The vertical singlet–triplet gap of phosphine, by partitioning

Phosphine, PH₃, has three equal bonds from P, spaced evenly about the z axis at the polar angle ∠HPz, one of them in the yz plane. It has P–H = 1.43 Å and ∠HPz = 57°. Ĥ is the Coulomb Hamiltonian of 8 electrons (10 more are frozen) in 7 orbitals: 4a₁² 2e⁴ 5a₁² of Hartree–Fock (RHF) in cc-pVDZ, and the 3 virtual combinations closest to the STO-3G space. Its rounded integrals define a finite-basis problem, not the continuum one. Energies are in mEh, with totals counted from E(RHF) = −342.470 Eh. The Fock levels are 4a₁ −853 (63% on P), 2e −515 (59% on H), 5a₁ −387 (86% on P), 3e 392 (59% on P) and 6a₁ 528 (51% on P). Percentages are uncertified weights of orbitals on sets of like atoms and, below, of vectors in excitations i → a of the RHF determinant (only the largest are listed). The active orbitals are then relaxed to minimize the mean energy of the two states below (CASSCF), and keep their names.

Bound G = E(triplet) − E(singlet) between the lowest states of each spin in these orbitals (labels in Cs), from growing sets of perturbatively selected configurations. Bounds are rounded outwards. Widths are taken from the printed bounds; other table entries, intermediate steps and diagnostics use unrounded values.

As an exception, the bounds on G come from the printed bounds on the two energies. The Ritz bound U is rounded up.

Each set starts from the heaviest configuration in its spin's lowest state, as found by an untimed diagonalization. The kept configurations give a Ritz bound U, with residual r. Replacing Ĥ's block among the others by anything smaller gives a lower bound, as a small Schur complement. Two choices are a flat floor q, and a scaled diagonal U + κ(D − U), with D each configuration's mean energy. The best q and κ are found from that whole block, and proved by Cholesky factorizations. For small r, the scaled bound is usually about U − e₂/κ, where e₂ = Σr²/(D − U) is the second-order correction.

The singlet (260 ¹A′ states) starts from RHF's occupations. Its largest second-order terms are 13.0 (2e² → 3e²), 6.63 (5a₁² → 3e²) and 4.67 (4a₁ 2e → 3e 6a₁). With a residual norm of 232.78 and q = 274, the flat bound is 137.99 − √(136.01² + 232.78²) ≈ −131.7.
kept | ms | U | ‖r‖ | q | flat bound | e₂ | κ | scaled bound | state that limits κ
1 | 15 | 2.0 | 233 | 274 | −131.7 | 44.3 | 0.55 | −70.2 | 44% 5a₁ → 3e
4 | 14 | −11.7 | 202 | 274 | −116.9 | 29.7 | 0.57 | −60.7 | 46% 5a₁ → 3e
12 | 12 | −22.5 | 171 | 276 | −104.5 | 20.2 | 0.58 | −56.6 | 44% 5a₁ → 3e
28 | 13 | −38.9 | 82.5 | 284 | −61.3 | 3.97 | 0.64 | −45.4 | 63% 5a₁ → 3e
60 | 16 | −42.51 | 38.1 | 453 | −45.69 | 0.609 | 0.73 | −43.38 | 15% 2e² 5a₁ → 3e³
117 | 22 | −43.00 | 18.3 | 737 | −43.46 | 0.141 | 0.78 | −43.20 | 10% 4a₁ 2e² → 3e³
With 60 kept, the scaled bound is 0.23 under the uncertified −43.152, and the flat one 2.5. Plain U − e₂ is no bound: with 1 kept it gives −42.3, above that −43.152.

The triplet (290 ³A′ states) starts from 5a₁ → 3e. Its largest second-order terms are 8.27 (2e² 5a₁ → 3e³), 4.29 (4a₁ 2e 5a₁ → 3e² 6a₁) and 3.55 (2e² 5a₁ → 3e 6a₁²). With a residual norm of 217.62 and q = 307, the flat bound is 266.61 − √(40.39² + 217.62²) ≈ 45.2.
kept | ms | U | ‖r‖ | q | flat bound | e₂ | κ | scaled bound | state that limits κ
1 | 16 | 226.3 | 218 | 307 | 45.2 | 42.2 | 0.34 | 130.6 | 83% 2e → 3e
4 | 16 | 217.5 | 201 | 402 | 87.5 | 33.8 | 0.52 | 158.5 | 72% 2e → 3e
14 | 15 | 211.4 | 183 | 403 | 97.1 | 27.6 | 0.53 | 162.8 | 72% 2e → 3e
30 | 16 | 204.5 | 166 | 604 | 140.0 | 21.2 | 0.64 | 171.3 | 34% 2e → 6a₁
66 | 20 | 185.3 | 69.9 | 636 | 173.0 | 2.99 | 0.72 | 180.8 | 54% 2e 5a₁ → 3e²
130 | 30 | 182.65 | 36.2 | 1314 | 181.42 | 0.622 | 0.77 | 181.80 | 9.0% 4a₁ 2e → 3e²
With 66 kept, the scaled bound is 1.2 under the uncertified 181.995, and the flat one 9.0. Plain U − e₂ is no bound: with 1 kept it gives 184.1, above that 181.995. Ignoring the signs outside the kept 66, as Gershgorin's discs do, would cut κ from 0.72 to 0.18.

Factorizations show that no other symmetry of either spin in this space falls below its bound. Row by row, with the better lower bound, G lies in [128.6, 296.5], [170.2, 278.2], [185.3, 268.0], [210.2, 249.9], [223.31, 228.68] and [224.80, 225.85]. The last is [6.117, 6.146] eV, with a width of 0.47% of the uncertified |G| = 225.1 mEh. In this space the singlet is lower, as row 1 is the first to show.

Varying ∠HPz, with new orbitals and about 45% kept:
∠HPz | singlet | energy | triplet | energy | G
57° | ¹A′, 96% RHF's occupations | [−43.20, −43.00] | ³A′, 94% 5a₁ → 3e | [181.80, 182.65] | [224.80, 225.85]
65° | ¹A′, 96% RHF's occupations | [−36.27, −36.04] | ³A′, 95% 5a₁ → 3e | [176.40, 177.20] | [212.44, 213.47]
85° | ¹A′, 96% RHF's occupations | [17.846, 17.942] | ³A′, 96% 5a₁ → 6a₁ | [140.60, 140.83] | [122.658, 122.984]

So G falls at each step from 57° to 85°.